Three lower bounds compared for a three-term power-law potential in three dimensions

(a) A particle in three dimensions has H = −∇² + V with V = 2r³ − r²/4 − 2/r (ħ²/2m = 1). E₀ is its lowest energy with angular momentum ℓ = 1. Bound E₀ by a solvable potential, by a factorization and by Temple's inequality.
(b) As in (a), with V = 2r³ − r² − 2/r.

Bounds are rounded outwards (lower ones down, upper ones up), and energy variances are rounded up. Gaps, percentages and ratios of misses come from the rounded numbers as printed.

(a) Writing ψ = rYf(r), with Y a spherical harmonic, makes f a radial function in 5 dimensions, with ∇²f = f″ + 4f′/r and weight r⁴.

The isotonic potential V₀ = 529r²/144 − 695/(2304r²) has levels eₙ = (23/12)(4n + 115/24). Since
  r²(V − V₀ + 59/16) = 2r⁵ − 565r⁴/144 + 59r²/16 − 2r + 695/2304 = (r − 1/3)²[2r(r − 5/4)² + (347/144)(r − 1096/1041)² + 545/112428] + r/1944 + 269/62208 ≥ 0
min–max gives E₀ ≥ 2645/288 − 59/16 = 1583/288.

For real W(r), integrating ‖f′ + Wf‖² by parts gives H = A†A + U, with A = d/dr + W and U = V + div W − W², where div W = W′ + 4W/r (it is enough to treat f that vanish near r = 0). As A†A ≥ 0, E₀ ≥ inf U, and a number lies under U if the difference can be written with no negative term. With W = kr + b + a/r, U = 2r³ − (k² + 1/4)r² − 2bkr − 2ak − b² + 5k + (−2ab + 4b − 2)/r + (3a − a²)/r², and inf U is largest near a = 0.347, b = −0.552 and k = 2.26. For W = 9r/4 − 1/2 + 5/(16r),
  div W = 45/4 − 2/r + 15/(16r²) and W² = 81r²/16 − 9r/4 + 53/32 − 5/(16r) + 25/(256r²)
  U = 2r³ − 85r²/16 + 9r/4 + 307/32 − 59/(16r) + 215/(256r²)
  r²(U − 67/12) = 2r⁵ − 85r⁴/16 + 9r³/4 + 385r²/96 − 59r/16 + 215/256 = (r − 1/2)²[2r(r − 4/3)² + (97/48)(r − 737/582)² + 2101/83808] + (1/96)(r − 3/2)² ≥ 0
so E₀ ≥ 67/12 > 5.58.

Let E₁ be the next level in this sector. The isotonic potential V₀ = 4r² − 14/(25r²) has levels eₙ = 2(4n + 23/5). Since
  r²(V − V₀ + 433/108) = 2r⁵ − 17r⁴/4 + 433r²/108 − 2r + 14/25 = (r − 4/3)²[(4/11)(r − 11/12)² + 2r³ + 95r²/132] + 34/2025 ≥ 0
min–max gives E₁ ≥ 86/5 − 433/108 = 7123/540 > 13. If E₁ ≥ ρ, then (H − E₀)(H − ρ) ≥ 0, so a state of mean energy η < ρ and variance σ² gives Temple's bounds η − σ²/(ρ − η) ≤ E₀ ≤ η.

For f = φ = e^(−5r/2), (H + 25/4)f = (2r³ − r²/4 + 8/r)φ. Averaging over the normalized φ², ⟨rⁿ⁺¹⟩/⟨rⁿ⟩ = (n + 5)/5, so ⟨1/r²⟩ = 25/12, ⟨1/r⟩ = 5/4, ⟨r⟩ = 1, ⟨r²⟩ = 6/5, ⟨r³⟩ = 42/25, ⟨r⁴⟩ = 336/125, ⟨r⁵⟩ = 3024/625 and ⟨r⁶⟩ = 6048/625. Then
  (f, (H + 25/4)f) = ⟨2r³ − r²/4 + 8/r⟩ = 84/25 − 3/10 + 10 = 653/50
  ‖(H + 25/4)f‖² = ⟨4r⁶ − r⁵ + r⁴/16 + 32r² − 4r + 64/r²⟩ = 24192/625 − 3024/625 + 21/125 + 192/5 − 4 + 400/3 = 378319/1875
so η = −25/4 + 653/50 = 681/100 and σ² = 378319/1875 − (653/50)² < 31.3. Thus E₀ ≥ 681/100 − 31.3/(13 − 681/100) > 1.75.

So 5.58 ≤ E₀ ≤ 6.81, a gap of 23% of the kinetic energy (5.25). Numerically (uncertified) E₀ ≈ 5.734. On the same scale the lower bounds 5.49, 5.58 and 1.75 miss it by 4.6%, 2.9% and 76%, and the upper by 20%. Here the factorization comes 0.244/0.154 ≈ 1.6 times closer than the solvable potential.

(b) The Coulomb potential V₀ = −8/r has levels eₙ = −16/(n + 2)². Since
  r(V − V₀ − 55/8) = 2r⁴ − r³ − 55r/8 + 6 = 2(r² − r/4 − 7/8)² + (27/8)(r − 31/27)² + 17/864 ≥ 0
min–max gives E₀ ≥ −4 + 55/8 = 23/8.

With W = kr + b + a/r, U = 2r³ − (k² + 1)r² − 2bkr − 2ak − b² + 5k + (−2ab + 4b − 2)/r + (3a − a²)/r², and inf U is largest near a = 0.422, b = −0.719 and k = 2.17. For W = 35r/16 − 13/16 + 1/(2r),
  div W = 175/16 − 13/(4r) + 3/(2r²) and W² = 1225r²/256 − 455r/128 + 729/256 − 13/(16r) + 1/(4r²)
  U = 2r³ − 1481r²/256 + 455r/128 + 2071/256 − 71/(16r) + 5/(4r²)
  r²(U − 37/8) = 2r⁵ − 1481r⁴/256 + 455r³/128 + 887r²/256 − 71r/16 + 5/4 = (r − 5/4)²[(r − 2/3)²(2r + 338/255) + (18723/34000)(r − 440/711)²] + 171r⁴/32000 + 43r³/3200 ≥ 0
so E₀ ≥ 37/8 > 4.62.

The isotonic potential V₀ = 4r² − 14/(25r²) has levels eₙ = 2(4n + 23/5). Since
  r²(V − V₀ + 23/4) = 2r⁵ − 5r⁴ + 23r²/4 − 2r + 14/25 = (r − 8/5)²[(256/295)(r − 59/160)² + 2r³ + 157r²/295] + 2r/125 + 806/3125 ≥ 0
min–max gives E₁ ≥ 86/5 − 23/4 = 229/20 > 34/3.

For f = φ = e^(−5r/2), (H + 25/4)f = (2r³ − r² + 8/r)φ. Averaging over the normalized φ², ⟨rⁿ⁺¹⟩/⟨rⁿ⟩ = (n + 5)/5, so ⟨1/r²⟩ = 25/12, ⟨1/r⟩ = 5/4, ⟨r⟩ = 1, ⟨r²⟩ = 6/5, ⟨r³⟩ = 42/25, ⟨r⁴⟩ = 336/125, ⟨r⁵⟩ = 3024/625 and ⟨r⁶⟩ = 6048/625. Then
  (f, (H + 25/4)f) = ⟨2r³ − r² + 8/r⟩ = 84/25 − 6/5 + 10 = 304/25
  ‖(H + 25/4)f‖² = ⟨4r⁶ − 4r⁵ + r⁴ + 32r² − 16r + 64/r²⟩ = 24192/625 − 12096/625 + 336/125 + 192/5 − 16 + 400/3 = 333328/1875
so η = −25/4 + 304/25 = 591/100 and σ² = 333328/1875 − (304/25)² = 11216/375. Thus E₀ ≥ 591/100 − (11216/375)/(34/3 − 591/100) > 0.39.

So 4.62 ≤ E₀ ≤ 5.91, a gap of 27% of the kinetic energy (4.81). Numerically (uncertified) E₀ ≈ 4.800. On the same scale the lower bounds 2.87, 4.62 and 0.39 miss it by 40%, 3.7% and 92%, and the upper by 23%. Here the factorization comes 1.93/0.18 ≈ 11 times closer than the solvable potential.